A one-dimensional cluster A₂BC with contact forces

The real line holds two bosons A of mass 9, one particle B of mass 1 and a fixed centre C. H = Σpᵢ²/2mᵢ + Σgᵢⱼδ(xᵢ − xⱼ) over six pairs (ħ = 1), where g(AA) = −2, g(AB) = −2, g(AC) = −1 and g(BC) = 1. Is A₂BC stable, and where is the bottom E of its spectrum?

Decimal bounds, including those on the margin of stability, are rounded outwards (lower ones down, upper ones up). Percentages come from the printed bounds.

A pair of reduced mass μ has the cusp exp(−κ|x|), with κ = −μg: κ(AA) = 2 × 9/2 = 9, κ(AB) = 2 × 9/10 = 9/5, κ(AC) = 1 × 9 = 9 and κ(BC) = −1 × 1 = −1. So A₂ is bound at −½ × 9 × 2 = −9, AB is bound at −½ × 9/5 × 2 = −9/5 and AC is bound at −½ × 9 × 1 = −9/2.

Share each particle's kinetic energy equally among its attractive pairs (three for A, two for B), which then have reduced masses μ(AA) = 27/2, μ(AB) = 54/29 and μ(AC) = 27. Dropping the BC repulsion leaves E ≥ −Σμg²/2 = −1782/29 ≥ −61.4483.

Barta: E is at least the least Hψ/ψ of any positive ψ. The product ψ of the six cusps cancels every δ, and decays in each gap at the rate a = Σκ of the pairs spanning it. With vᵢ = −∂ᵢ ln ψ/mᵢ, the six orderings up to reflection have
ordering | a | v | Hψ/ψ = −Σ½mv² | probability
AABC | 99/5, 108/5, 17 | −11/5, −1/5, 23/5, 0 | −1089/50 − 9/50 − 529/50 = −1627/50 | 0.0386
AACB | 99/5, 108/5, 13/5 | −11/5, −1/5, 0, 13/5 | −1089/50 − 9/50 − 169/50 = −1267/50 | 0.2521
ABAC | 99/5, 94/5, 17 | −11/5, 1, 1/5, 0 | −1089/50 − 1/2 − 9/50 = −1123/50 | 0.0443
ABCA | 99/5, 94/5, 99/5 | −11/5, 1, 0, 11/5 | −1089/50 − 1/2 − 1089/50 = −2203/50 | 0.0380
ACAB | 99/5, 94/5, 13/5 | −11/5, 0, 9/5, 13/5 | −1089/50 − 729/50 − 169/50 = −1987/50 | 0.2896
BAAC | 13/5, 94/5, 17 | −13/5, −9/5, 1/5, 0 | −169/50 − 729/50 − 9/50 = −907/50 | 0.3374
The least value, in ABCA, proves E ≥ −2203/50 = −44.0600. The probabilities go as 1/Πa, and averaging with their unrounded values gives E ≤ −27.9440.

The v need not be a gradient. Squaring ∂ᵢ + mᵢvᵢ proves E ≥ −max Σ½mv² whenever the separation speeds of two neighbours, before and after their exchange, add up to at least −2g: 4 for AA, 4 for AB, 2 for AC and −2 for BC. The centre C keeps v = 0. The optimum rounds to this, with v reversed and negated in mirror images.
ordering | v | Σ½mv²
AABC | −2.08, −0.08, 4.41, 0 | 29.22165
AACB | −2.39, −0.39, 0, 2.41 | 29.29295
ABAC | −2.53, 0.17, −0.32, 0 | 29.2793
ABCA | −1.89, 1, 0, 1.68 | 29.27525
ACAB | −1.75, 0, 1.61, 2.72 | 29.1449
BAAC | −3.55, −2.25, −0.25, 0 | 29.36375
In ACAB, for instance, AC has 1.75 + 0.25 = 2 with CAAB, CA has 1.61 + 0.39 = 2 with AACB and AB has 1.11 + 2.89 = 4 with ACBA. Hence E ≥ −29.36375.

For an upper bound, let the rate in a gap depend freely on the two groups that it separates: a = 19.2 for A–ABC, 2.8 for B–A₂C, 20.4 for C–A₂B, 23.6 for A₂–BC and 19.1 for AB–AC.
ordering | probability | v | Σ½mv² | contacts Σga
AABC | 0.0353 | −32/15, −22/45, 3.2, 0 | 26.68 | −38.4 − 47.2 + 20.4 = −65.2
AACB | 0.2574 | −32/15, −22/45, 0, 2.8 | 25.48 | −38.4 − 23.6 + 2.8 = −59.2
ABAC | 0.0436 | −32/15, 0.1, −13/90, 0 | 20.58 | −38.4 − 38.2 − 20.4 = −97
ABCA | 0.0464 | −32/15, 0.1, 0, 32/15 | 40.97 | −38.4 + 19.1 − 19.2 = −38.5
ACAB | 0.3180 | −32/15, 0, 163/90, 2.8 | 39.16 | −19.2 − 19.1 − 5.6 = −43.9
BAAC | 0.2993 | −2.8, −163/90, −13/90, 0 | 18.77 | −5.6 − 38.2 − 20.4 = −64.2
The unrounded entries give E ≤ −28.3641, and sums of 3, 8 and 24 such functions, with identical particles told apart and then symmetrized, give −28.4823, −28.6932 and −28.7726 (1.3 s).

Against E ≤ −28.7726, relative gaps are 114% for shared kinetic energy, 53% for Barta and 1.7% for the unrounded v, whose bound is −29.2490 (20 ms). Dropping the BC repulsion lowers that to −31.853. Uncertified, the optimum's multipliers (and the trial state) give probability 0.376 (0.346) to ACAB, 0.259 (0.266) to AACB and 0.229 (0.265) to BAAC, the trial state's three likeliest orderings, while ⟨δ⟩ is 11.77 (11.56) for AA, 2.64 (2.60) for AB, 13.31 (13.19) for AC and 2.21 (2.31) for BC.

The same bound on the fragments gives thresholds of at least −25.0001 for B + A₂C, at least −15.4492 for C + A₂B, −9 for A₂ + BC, −63/10 for AB + AC and at least −5.3043 for A + ABC. So A₂BC is stable, by at least 3.7725, or about 13% of |E|.